Bottom of the lowest band, from local energies, in a tetragonal lattice with space group P4₂bc

A particle in the infinite continuum has H = −∇² + V, where

V = 0.4 C₁ + 0.3 C₂ − 0.3 C₃
C₁ = sin 2z
C₂ = cos 2x cos z − cos 2y cos z
C₃ = sin 2x sin y − sin x sin 2y

The coordinates are the phases bᵢ·r of the cell's reciprocal basis, so ∇² = ∂x² + ∂y² + 0.75∂z², with energies in units of ħ²b₁²/2m. Reciprocal vectors G = (h, j, l) have integer entries, and |G|² = h² + j² + 0.75l². Bound the least energy E₀, which is measured from V's mean.

Bounds and percentage ranges are rounded outwards (lower limits down, upper ones up). Percentages come from the printed numbers.

Term by term V ≥ −(0.4×1 + 0.3×2 + 0.3×2) = −1.6, and subdividing the cell proves V ≥ v = −1.04. To improve on E₀ ≥ −1.04, write H = (∇ + ∇S)†·(∇ + ∇S) + ε, with S real and periodic. Here ε = V + ∇²S − |∇S|² is the local energy of exp(−S). The first term is nonnegative and annihilates exp(−S), so min ε ≤ E₀ ≤ max ε (Barta).

Build S from C₁, C₂ and C₃. Each symmetrized wave C below has −∇²C = tC, so its coefficient in ∇Cᵢ·∇Cⱼ is that in CᵢCⱼ times (tᵢ + tⱼ − t)/2.

wave | t | size at most
C₁ | 3 | 1
C₂ | 4.75 | 2
C₃ | 5 | 2
C₄ = cos x cos y | 2 | 1
C₅ = cos 2z | 3 | 1
C₆ = cos 2x + cos 2y | 4 | 2
C₇ = cos 2x sin z − cos 2y sin z | 4.75 | 2
C₈ = sin 2x sin y cos z + sin x sin 2y cos z | 5.75 | 2
C₉ = cos 2x cos 2y | 8 | 1
C₁₀ = sin 2x sin y sin 2z − sin x sin 2y sin 2z | 8 | 2
C₁₁ = cos 3x cos y + cos x cos 3y | 10 | 2
C₁₂ = cos 2x sin 3z − cos 2y sin 3z | 10.75 | 2
C₁₃ = cos 2x cos 2y cos 2z | 11 | 1
C₁₄ = cos 4z | 12 | 1
C₁₅ = sin 3x sin 2y cos z + sin 2x sin 3y cos z | 13.75 | 2
C₁₆ = cos 4x + cos 4y | 16 | 2
C₁₇ = sin 4x sin y cos z + sin x sin 4y cos z | 17.75 | 2
C₁₈ = cos 3x cos 3y | 18 | 1
C₁₉ = cos 4x cos 2z + cos 4y cos 2z | 19 | 2
C₂₀ = cos 4x cos 2y + cos 2x cos 4y | 20 | 2

C₁² = 1/2 − (1/2) C₁₄, so |∇C₁|² = 3/2 + (3/2) C₁₄
C₁C₂ = (1/2) C₇ + (1/2) C₁₂, so ∇C₁·∇C₂ = (3/4) C₇ − (3/4) C₁₂
C₁C₃ = C₁₀, so ∇C₁·∇C₃ = 0
C₂² = 1/2 + (1/2) C₅ − C₉ − C₁₃ + (1/4) C₁₆ + (1/4) C₁₉, so |∇C₂|² = 19/8 + (13/8) C₅ − (3/4) C₉ + (3/4) C₁₃ − (13/16) C₁₆ − (19/16) C₁₉
C₂C₃ = (1/2) C₈ − (1/2) C₁₅ + (1/2) C₁₇, so ∇C₂·∇C₃ = C₈ + C₁₅ − 2 C₁₇
C₃² = 1/2 − (1/2) C₄ − (1/4) C₆ + (1/2) C₁₁ − (1/4) C₁₆ − (1/2) C₁₈ + (1/4) C₂₀, so |∇C₃|² = 5/2 − 2 C₄ − (3/4) C₆ + (3/4) C₁₆ + 2 C₁₈ − (5/4) C₂₀

For S = s₁C₁ + s₂C₂ + s₃C₃, ε has mean −1.5 s₁² − 2.375 s₂² − 2.5 s₃², and its terms include C₁ times 0.4 − 3 s₁, C₂ times 0.3 − 4.75 s₂ and C₃ times −0.3 − 5 s₃.

The coefficients 2/15, 6/95 and −0.06 would make ∇²S cancel V. Tuned for a term-by-term estimate, S = 0.13 C₁ + 0.063 C₂ − 0.06 C₃ gives
ε = −0.043776375 + 0.01 C₁ + 0.00075 C₂ + 0.0072 C₄ − 0.006449625 C₅ + 0.0027 C₆ − 0.012285 C₇ + 0.00756 C₈ + 0.00297675 C₉ + 0.012285 C₁₂ − 0.00297675 C₁₃ − 0.02535 C₁₄ + 0.00756 C₁₅ + 0.0005248125 C₁₆ − 0.01512 C₁₇ − 0.0072 C₁₈ + 0.0047131875 C₁₉ + 0.0045 C₂₀.
The waves add up to at most 0.19815 in size, so E₀ ≥ −0.2420.

Tuned for the true minimum, S = 0.12 C₁ + 0.063 C₂ − 0.058 C₃ gives
ε = −0.039436375 + 0.04 C₁ + 0.00075 C₂ − 0.01 C₃ + 0.006728 C₄ − 0.006449625 C₅ + 0.002523 C₆ − 0.01134 C₇ + 0.007308 C₈ + 0.00297675 C₉ + 0.01134 C₁₂ − 0.00297675 C₁₃ − 0.0216 C₁₄ + 0.007308 C₁₅ + 0.0007018125 C₁₆ − 0.014616 C₁₇ − 0.006728 C₁₈ + 0.0047131875 C₁₉ + 0.004205 C₂₀.
At (0, π/2, π/2), ε ≈ −0.1139, and subdivision proves −0.1224 ≤ ε ≤ 0.052 everywhere.

Since min ε is concave in S, it can be maximized numerically, and then proved by subdivision. The listed waves join S in order of their terms' sizes in the last ε above. The shortfall is measured from the upper end of −0.04497 ≤ E₀ ≤ −0.04496, which Ritz's method and a Schur complement give in 470 fully symmetric functions (the ground state is positive, so it has that symmetry).

waves in S | rounded coefficients of C₁, C₂, C₃ | E₀ ≥ | relative shortfall | time
C₁, C₂ and C₃ | 0.12, 0.063, −0.058 | −0.1224 | 172% | 0.1 s
+ C₇, C₁₇ | 0.12, 0.061, −0.061 | −0.1050 | 134% | 0.3 s
+ C₈, C₁₂, C₁₄ | 0.13, 0.063, −0.059 | −0.0672 | 49% | 0.5 s
+ C₄, C₁₅, C₁₈, C₁₉, C₂₀ | 0.13, 0.063, −0.060 | −0.0548 | 22% | 3.3 s
+ C₅, C₆, C₉, C₁₀, C₁₁, C₁₃, C₁₆ | 0.13, 0.063, −0.060 | −0.0489 | 8.8% | 0.8 s
+ 20 more from the previous row's ε | 0.13, 0.063, −0.060 | −0.0468 | 4.1% | 1.7 s

Add one wave to C₁, C₂ and C₃ and optimize again, for six of the 17 others. C₇ with a rounded coefficient of −0.00082 gives E₀ ≥ −0.1171 (removing 6.8% of the shortfall), C₁₂ with 0.00038 gives −0.1171 (6.8%) and C₁₄ with −0.0031 gives −0.0921 (39%). C₈, C₁₅ and C₁₇ each remove little or nothing.

Second-order perturbation theory gives −0.4²×(1/2)/3 − 0.3²×(1/2)/4.75 − 0.3²×(1/2)/5 ≈ −0.04514, which is provably too low, by 0.37% to 0.41% of |E₀|.